Temple and Schur bounds for Mn₂Fe₂ as a square

Sites 1, 3 are Mn²⁺ (s = 5/2); sites 2, 4 are Fe³⁺ (s = 5/2). H = Σ J Sᵢ·Sⱼ over 4 bonds (model values, cm⁻¹):
J = 10 on 1–2, 2–3, 3–4
J = 9 on 1–4
Bound E(S), the lowest energy of total spin S, and find the ground state's spin.

Bounds are rounded outwards (lower ones down, upper ones up), and the squared elements w and the terms of Schur's sum are rounded up. Errors and differences come from the printed numbers.

With S(…) summing spins, H is H₀ = 10 S(1,3)·S(2,4) plus V = −S₁·S₄. If S(1,3) and S(2,4) have spins a and b, H₀ has Kambe's levels ε = −5 a(a+1) − 5 b(b+1) + 5 S(S+1). Also −S₁·S₄ ≥ −(5/2)×(5/2) = −6.25.

By Weyl, a sector's nth level is at least its nth ε − 6.25; ρ is this bound for n = 2. Its first Kambe state has ⟨H⟩ = η ≥ E, where each bond of V adds J × projection factors × the dot product of the groups it joins. V's squared elements w to other states follow from 6j symbols, and only nonzero ones are listed. Temple gives E ≥ η − Σw/(ρ − η) if η < ρ. The Schur complement gives E ≥ L if L < ρ and Σ w/(ε − 6.25 − L) ≤ η − L.

S = 0, 6 multiplets: (a, b) = (5, 5) at ε = −300, (4, 4) at −200, (3, 3) at −120, (2, 2) at −60, …
  η = −300 − 1×(1/2)×(1/2)×(−30) = −292.5, and ρ = −206.25.
  To (4, 4) at −200: w < 1.909723
  Temple: E ≥ −292.5 − 1.909723/86.25 ≥ −292.5222.
  Schur: L = −292.5222 works, as 1.909723/86.2722 ≤ 0.02213602 ≤ 0.0222.

S = 1, 15 multiplets: (a, b) = (5, 5) at ε = −290, (4, 5) at −240, (5, 4) at −240, (4, 4) at −190, …
  η = −290 − 1×(1/2)×(1/2)×(−29) = −282.75, and ρ = −246.25.
  To (4, 5) at −240: w = 3/8 = 0.375
  To (5, 4) at −240: w = 3/8 = 0.375
  To (4, 4) at −190: w < 1.834
  Temple: E ≥ −282.75 − 2.584/36.5 ≥ −282.8208.
  Schur: L = −282.7918 works, as 0.375/36.5418 + 0.375/36.5418 + 1.834/86.5418 ≤ 0.01027 + 0.01027 + 0.0212 = 0.04174 ≤ 0.0418.

Diagonalization certifies −292.5195903 ≤ E(0) ≤ −292.5195902. Errors from that upper end, relative to η − E ≈ −292.5 + 292.5195902 = 0.0195902, with Schur and Ritz keeping the lowest Kambe states exactly:
  Weyl: ≥ −306.25 (70088%)
  Temple: ≥ −292.5222 (13%)
  1 state: ≥ −292.5222 (13%), ≤ −292.5 (100%)
  2 states: ≥ −292.5195907 (<0.01%), ≤ −292.5195829 (0.037%)
With the true second level, about −195.06183, in place of ρ, Temple's formula would give −292.5 − 1.909723/97.43817 ≈ −292.5195993, an error of 0.046%.

For other spins Weyl gives E(2) ≥ −276.25 from (5, 5), E(3) ≥ −246.25 from (5, 5), E(4) ≥ −206.25 from (5, 5), and no less for the rest. So S = 0 is lowest, by between −282.7918 + 292.5195902 = 9.7277902 and −282.75 + 292.5195903 = 9.7695903 cm⁻¹.